Bounds on ground-state correlations in the t–J–V model on the honeycomb bilayer at n = 1/4

Spin-½ electrons move on an infinite two-dimensional lattice with sites A, B, C and D in each cell, and the operators c are projected so that no site is doubly occupied. Each cell's bonds, with the far end's cell offset in brackets, are of two types:
  α: A–B, C–D, B–A(1,0), D–C(1,0), B–A(0,1), D–C(0,1), with t = 1, J = 1
  β (between the layers): A–C, B–D, with t = 2, J = 4
Each site has four bonds.

  H = Σ_bonds [−t T_ij + V n_i n_j + J(S_i·S_j − (1/4) n_i n_j)],

with T_ij = Σ_σ (c†_iσ c_jσ + h.c.), n_i = n_i↑ + n_i↓ and S_i the spin at i. Here V = 1. There are n = 1/4 electrons per site, or 1 per cell, and e is the ground-state energy per site. What can be proved about ⟨n(A00) n(B00)⟩ and ⟨T(A00,B00)⟩ and about other local means, in any ground state averaged over the translations and point symmetries of H? Sites are named by position, so B10 is site B of cell (1,0).

Bounds and proved ranges are rounded outwards (lower ends down, upper ends up), and a tiny safety margin can shift even round values. Percentages and ratios come from the printed numbers.

Averaging also over spin rotations changes none of the means bounded here. The state's expectation values (moments) have the given density, and obey four more kinds of constraint. Minimizing and maximizing a mean over all symmetric moments that do so is a semidefinite program, whose dual certifies the range.

Positivity: ⟨O†O⟩ ≥ 0 for every O on one bond, and for all linear combinations of the following. Operators are taken from windows: those of radius 0 to 4, counted in bonds, around the site A00 hold 1, 5, 14, 29 and 50 sites. The largest supplies c_i. That of radius 2 supplies S_i; n_i; c†_i c_j; c_i c_j; ñ_i c_j; S_i c_j; S_i S_j. Here a pair i, j is a bond; ñ_i = n_i − 2/3. Adjoints and all spin components are included. Positivity is also imposed for all O on the sites A00 B00 C00 D00. These involve 574 moments and give e ≥ −0.987.

Energy: a ground state lies below every trial state. Uncorrelated sites, filled at random, have energy 9/128. A Fermi sea with one fixed spin direction on each site (a net spin of 0.12 per site) gives e ≤ −0.825. Separate strips holding 7/8 of the bonds, in matrix-product states of bond dimension 120, give e ≤ −0.884. So the moments' energy is held below −0.884.

Stationarity: ⟨[H, O]⟩ = 0 for every number-conserving O. A search among O of low degree gave two independent equations with no new moments.

Stability: the state is a ground state of H − μN for some chemical potential μ, so ⟨O†[H − μN, O]⟩ ≥ 0. This is imposed for linear combinations of one-site operators from the window of radius 2. Since μ is unknown, they have to conserve N. For Hermitian O it is the sum rule ⟨[O, [H, O]]⟩ ≥ 0:
  O = n(A00) gives 3⟨T(A00,B00)⟩ + 2⟨T(A00,C00)⟩ ≥ 0;
  O = Sᶻ(A00) gives 0.75⟨T(A00,B00)⟩ − 2⟨S(A00)·S(B00)⟩ + 0.5⟨T(A00,C00)⟩ − (8/3)⟨S(A00)·S(C00)⟩ ≥ 0.

The table has the proved ranges as constraints are added, and then as some are weakened again.
constraints | ⟨n(A00) n(B00)⟩ | ⟨T(A00,B00)⟩ | seconds
single bonds and energy | 0.000 to 0.123 | 0.255 to 0.501 | <0.1
positivity and energy | 0.000 to 0.080 | 0.255 to 0.397 | 5
+ stationarity | 0.000 to 0.080 | 0.255 to 0.397 | 6
+ stability | 0.000 to 0.080 | 0.255 to 0.397 | 6
all four, with the mean-field ceiling −0.825 | 0.000 to 0.097 | 0.216 to 0.405 | 4
no energy ceiling | 0.000 to 0.251 | −0.001 to 0.415 | 5
no energy ceiling and no stability | 0.000 to 0.251 | −0.415 to 0.415 | 5
For ⟨n(A00) n(B00)⟩, stationarity leaves the range as it is. With no ceiling it is 3.1 times as wide. For ⟨T(A00,B00)⟩, stationarity leaves the range as it is. With no ceiling it is 2.9 times as wide, and there stability cuts 50% of the range.

With all constraints, the proved ranges are these, beside uncertified values.
mean | bonds apart | proved range | best trial state | mean field
⟨T(A00,B00)⟩ | 1 | 0.255 to 0.397 | 0.289 | 0.262
⟨T(A00,C00)⟩ | 1 | 0.174 to 0.501 | 0.425 | 0.500
⟨T(A00,A01)⟩ | 2 | −0.023 to 0.257 | 0.102 | 0.000
⟨T(A00,D00)⟩ | 2 | 0.147 to 0.368 | 0.273 | 0.262
⟨S(A00)·S(C00)⟩ | 1 | −0.100 to 0.010 | −0.026 | 0.000
⟨S(A00)·S(B00)⟩ | 1 | −0.044 to 0.013 | −0.011 | 0.011
⟨S(A00)·S(A01)⟩ | 2 | −0.058 to 0.085 | −0.004 | 0.016
⟨S(A00)·S(D00)⟩ | 2 | −0.074 to 0.021 | −0.016 | 0.011
⟨n(A00) n(B00)⟩ | 1 | 0.000 to 0.080 | 0.039 | 0.045
⟨n(A00) n(C00)⟩ | 1 | 0.000 to 0.134 | 0.035 | 0.000
⟨n(A00) n(A01)⟩ | 2 | 0.013 to 0.148 | 0.060 | 0.063
⟨n(A00) n(D00)⟩ | 2 | 0.002 to 0.117 | 0.048 | 0.045

The sign of the spin correlation is left open for ⟨S(A00)·S(C00)⟩, ⟨S(A00)·S(B00)⟩, ⟨S(A00)·S(A01)⟩ and ⟨S(A00)·S(D00)⟩. The ranges exclude none of the mean-field values. The energy itself is known to 11% of the 0.954 gained over the uncorrelated sites: −0.987 ≤ e ≤ −0.884.